A relativistic kinetic energy with a quartic potential in three dimensions

(a) A particle in three dimensions has H = √(p² + M²) + V with M = 0 and V = r⁴/4 + 4r² + r (ħ = c = 1). Enclose its lowest energy E₀.
(b) As in (a), with V = r⁴/4 + 4r² + 2r.
(c) As in (a), with V = r⁴/4 + 4r² + 4r.

Bounds are rounded outwards (lower ones down, upper ones up), and Kato's constant is rounded down. Gaps and percentages come from the rounded numbers as printed.

(a) As e^(−t|p|) preserves positivity, Barta's |p| ≥ (|p|φ)/φ holds for φ > 0. On the Poisson kernel b(b² + r²)^(−2), and on its integral over b, |p| acts as −∂/∂b.

Kato's inequality has the constant 2/π > 5/8 here, so |p| ≥ (5/8)/r. With U = V + (5/8)/r,
  r(U − 31/12) = r⁵/4 + 4r³ + r² − 31r/12 + 5/8 = r(r − 1/3)²(r²/4 + r/6 + 49/12) + (100/27)(r − 41/100)² + 13/5400 ≥ 0
so E₀ ≥ 31/12 > 2.58.

φ = (1/4 + r²)^(−1) gives |p| ≥ 1/(1/4 + r²). With U = V + 1/(1/4 + r²),
  (4r² + 1)(U − 41/12) = r⁶ + 65r⁴/4 + 4r³ − 29r²/3 + r + 7/12 = r(r − 2/5)²(r³ + 4r²/5 + 1673r/100 + 2157/125) + (548/375)(r − 5/8)² + 616r/9375 + 1/80 ≥ 0
so E₀ ≥ 41/12 > 3.41.

φ = (9/16 + r²)^(−2) gives |p| ≥ (9/4 − 4r²/3)/(9/16 + r²). With U = V + (9/4 − 4r²/3)/(9/16 + r²),
  (16r² + 9)(U − 77/20) = 4r⁶ + 265r⁴/4 + 16r³ − 704r²/15 + 9r + 27/20 = (r − 9/20)²(4r⁴ + 15680r²/243 + 2000r/27 + 20/3) + 18r⁵/5 + 5548r⁴/6075 ≥ 0
so E₀ ≥ 77/20 = 3.85.

Upper bound. The state ψ = e^(−a²r²/2) has ⟨H⟩ = 2a/√π + 15/(16a⁴) + 6/a² + 2/(√π·a). That is least near a = 2.39, and a = 5/2 gives E₀ ≤ 5/√π + 3/125 + 24/25 + 4/(5√π) < 4.26.

So 3.85 ≤ E₀ ≤ 4.26, a gap of 9.7% of the height above M + min V (4.24). Numerically (uncertified) E₀ ≈ 4.235. On the same scale the lower bounds 2.58, 3.41 and 3.85 miss it by 39%, 19% and 9.1%, and the upper by 0.59%.

(b) Kato's inequality has the constant 2/π > 5/8 here, so |p| ≥ (5/8)/r. With U = V + (5/8)/r,
  r(U − 35/12) = r⁵/4 + 4r³ + 2r² − 35r/12 + 5/8 = (r − 1/3)²(r³/4 + r²/6 + 49r/12 + 583/141) + (722/1269)(r − 41/76)² ≥ 0
so E₀ ≥ 35/12 > 2.91.

φ = (1/4 + r²)^(−1) gives |p| ≥ 1/(1/4 + r²). With U = V + 1/(1/4 + r²),
  (4r² + 1)(U − 23/6) = r⁶ + 65r⁴/4 + 8r³ − 34r²/3 + 2r + 1/6 = (r − 2/5)²[r²(r − 75/32)² + 17525r²/3072 + 425r/24 + 25/24] + 439r⁵/80 + 2741r⁴/2400 ≥ 0
so E₀ ≥ 23/6 > 3.83.

φ = (25/64 + r²)^(−2) gives |p| ≥ (15/8 − 8r²/5)/(25/64 + r²). With U = V + (15/8 − 8r²/5)/(25/64 + r²),
  (64r² + 25)(U − 69/16) = 16r⁶ + 1049r⁴/4 + 128r³ − 1392r²/5 + 50r + 195/16 = (r − 1/2)²(16r⁴ + 16r³ + 1357r²/5 + 395r + 195/4) + 57r⁴/20 + 2r³/5 ≥ 0
so E₀ ≥ 69/16 > 4.31.

Upper bound. The state ψ = e^(−a²r²/2) has ⟨H⟩ = 2a/√π + 15/(16a⁴) + 6/a² + 4/(√π·a). That is least near a = 2.53, and a = 5/2 gives E₀ ≤ 5/√π + 3/125 + 24/25 + 8/(5√π) < 4.71.

So 4.31 ≤ E₀ ≤ 4.71, a gap of 8.5% of the height above M + min V (4.69). Numerically (uncertified) E₀ ≈ 4.688. On the same scale the lower bounds 2.91, 3.83 and 4.31 miss it by 38%, 18% and 8.1%, and the upper by 0.47%.

(c) Kato's inequality has the constant 2/π > 5/8 here, so |p| ≥ (5/8)/r. With U = V + (5/8)/r,
  r(U − 7/2) = r⁵/4 + 4r³ + 4r² − 7r/2 + 5/8 = (r − 1/3)²[(1/4)r(r − 9/4)² + 63r/64 + 45/8] + 31r⁴/24 + 35r³/36 ≥ 0
so E₀ ≥ 7/2 = 3.5.

φ = (1/9 + r²)^(−1) gives |p| ≥ (2/3)/(1/9 + r²). With U = V + (2/3)/(1/9 + r²),
  (9r² + 1)(U − 588/125) = 9r⁶/4 + 145r⁴/4 + 36r³ − 4792r²/125 + 4r + 162/125 = (r − 2/5)²(9r⁴/4 + 9r³/5 + 1491r²/40 + 131r/2 + 81/10) + 11r⁴/200 + 4r³/125 ≥ 0
so E₀ ≥ 588/125 > 4.70.

Upper bound. The state ψ = e^(−a²r²/2) has ⟨H⟩ = 2a/√π + 15/(16a⁴) + 6/a² + 8/(√π·a). That is least near a = 2.82, and a = 3 gives E₀ ≤ 6/√π + 5/432 + 2/3 + 8/(3√π) < 5.57.

So 4.70 ≤ E₀ ≤ 5.57, a gap of 16% of the height above M + min V (5.52). Numerically (uncertified) E₀ ≈ 5.521. On the same scale the lower bounds 3.50 and 4.70 miss it by 37% and 15%, and the upper by 0.89%.